A dilute three-dimensional Bose gas with four repulsive steps

Spinless bosons fill space, with ħ = mass = 1 and a pair potential v(r) that is 25 up to r = 0.3, 9 up to r = 0.4, 1 up to r = 0.9, 0.25 up to r = 1 and 0 beyond. We bound the ground-state energy per particle, e, in the thermodynamic limit, at the densities n = 0.00002, n = 0.000002, n = 2×10⁻¹⁰ and n = 10⁻¹³.

Bounds on e are rounded outwards (lower ones down, upper ones up), and the gaps between them come from the printed numbers. Each k² is rounded down.

Solve ∇²f = vf outwards, with sinh(κr)/r and cosh(κr)/r, κ = √v: κ = 5 gives f′/f = 2.191 at r = 0.3, κ = 3 gives f′/f = 1.664 at r = 0.4, κ = 1 gives f′/f = 0.4709 at r = 0.9 and κ = 0.5 gives f′/f = 0.38764 at r = 1. Matching 1 − a/r gives the scattering length a = 0.38764/1.38764 = 0.27935. Energies marked * are in units of the dilute limit, 2πna. The mean field would give e* ≤ 2.078.

Dyson's lemma. If −∇²f + vf = k²f has f > 0 and f′ ≥ 0 up to R, then integrating along rays in the other particles' Voronoi cells gives H ≥ k²X/2, where X counts the particles with a neighbour within R. The others form a packing, so their share is at most √2/(nR³) (Hales), and e ≥ k²(1 − share)/2.

From above, take such an f with f′(b) just above 0, scaled to 1 from b on. Its product over pairs has e = (n/2)∫g(v − ½∇²ln f) (Jackson–Feenberg). The bracket is nonnegative, and as f ≤ 1 the pair distribution obeys g ≤ f²/(1 − h)², with h = n∫(1 − f²). So e ≤ e₂/(1 − h)², where e₂ = (n/2)∫(f′² + vf²).

Quantity | n = 0.00002 | n = 0.000002 | n = 2×10⁻¹⁰ | n = 10⁻¹³
na³ | 4.36×10⁻⁷ | 4.36×10⁻⁸ | 4.36×10⁻¹² | 2.18×10⁻¹⁵
R | 51 | 120 | 2600 | 32000
k² | 0.00000638 | 4.87×10⁻⁷ | 4.76×10⁻¹¹ | 2.55×10⁻¹⁴
packed share | 0.533 | 0.409 | 0.402 | 0.432
e* ≥ | 0.0424 | 0.0409 | 0.0405 | 0.0412
b | 20 | 40 | 800 | 10000
h | 0.00567 | 0.00226 | 0.0000902 | 7.02×10⁻⁶
e₂* | 1.0170 | 1.00843 | 1.0004 | 1.0000
e* ≤ | 1.0287 | 1.0131 | 1.0006 | 1.0001

Cells (Lieb–Yngvason). In Neumann cells of side ℓ, keep a share η of the kinetic energy, with gap Δ = ηπ²/(2ℓ²), and turn the rest into UX, with U = (1 − η)k²/2. In the constant state |0⟩ of p particles, let q be the chance that a pair is within R, and q₀ ≤ 1 its value without walls. Then ⟨X⟩ ≥ x = p(q/q₀)(1 − (1 − q₀)^(p−1)), and counting pairs gives ⟨X²⟩/⟨X⟩ ≤ w = min(p, p(p − 1)q[2 + (p − 2)(4q₀ + (p − 3)q)]/x). Since X ≥ X|0⟩⟨0|X/⟨X⟩, the cell's energy Eₚ is at least the smaller root of E² − (Δ + Uw)E + ΔUx, and E₁ = 0. If Eₚ ≥ μp − c up to a p at which Eₚ ≥ μp, superadditivity extends that to all p, and e ≥ μ − c/(nℓ³). The tables show a few p, and their x, w and Eₚ* use unrounded inputs.

n = 0.00002: ℓ = 53, R = 17, k² = 0.000175 and η = 0.27 give Δ* = 13.5, U* = 1.82 and q = 0.09360. Take μ* = 0.4501.
p | 2 | 6 | 10
x | 0.1872 | 2.132 | 4.996
w | 2.000 | 6.000 | 10.00
Eₚ* | 0.2727 | 2.377 | 4.518
Eₚ* − μ*p | −0.6275 | −0.3236 | 0.017
The worst of all p ≤ 10 is p = 2, so e* ≥ 0.4501 − 0.6275/2.97754, which certifies 0.239.

n = 0.000002: ℓ = 120, R = 33, k² = 0.0000236 and η = 0.28 give Δ* = 27.3, U* = 2.42 and q = 0.06261. Take μ* = 0.6324.
p | 2 | 4 | 10 | 16
x | 0.1252 | 0.6877 | 4.022 | 8.569
w | 2.000 | 3.083 | 10.00 | 16.00
Eₚ* | 0.2595 | 1.361 | 5.821 | 10.14
Eₚ* − μ*p | −1.0053 | −1.1686 | −0.503 | 0.0216
The worst of all p ≤ 16 is p = 4, so e* ≥ 0.6324 − 1.1686/3.456, which certifies 0.294.

n = 2×10⁻¹⁰: ℓ = 4000, R = 530, k² = 5.63×10⁻⁹ and η = 0.13 give Δ* = 114, U* = 6.98 and q = 0.008356. Take μ* = 1.111.
p | 2 | 6 | 13 | 25 | 36
x | 0.01671 | 0.2458 | 1.236 | 4.490 | 8.958
w | 2.000 | 2.301 | 3.531 | 7.955 | 14.93
Eₚ* | 0.1040 | 1.522 | 7.497 | 24.67 | 40.02
Eₚ* − μ*p | −2.118 | −5.144 | −6.946 | −3.105 | 0.024
The worst of all p ≤ 36 is p = 13, so e* ≥ 1.111 − 6.946/12.8, which certifies 0.568.

n = 10⁻¹³: ℓ = 69000, R = 5400, k² = 5.32×10⁻¹² and η = 0.072 give Δ* = 425, U* = 14.1 and q = 0.001836. Take μ* = 1.453.
p | 2 | 16 | 33 | 72 | 111
x | 0.003671 | 0.4344 | 1.879 | 8.754 | 20.13
w | 2.000 | 2.481 | 4.081 | 12.25 | 27.26
Eₚ* | 0.04843 | 5.717 | 24.53 | 106.6 | 196.7
Eₚ* − μ*p | −2.85757 | −17.531 | −23.419 | 1.984 | 35.417
The worst of all p ≤ 111 is p = 33, so e* ≥ 1.453 − 23.419/32.8509, which certifies 0.740.

Result | n = 0.00002 | n = 0.000002 | n = 2×10⁻¹⁰ | n = 10⁻¹³
e* ≥, cells reoptimized for Temple's Ux(Δ − Uw)/(Δ − Ux) | 0.208 | 0.260 | 0.555 | 0.735
best gap/upper bound | 77% | 71% | 43% | 26%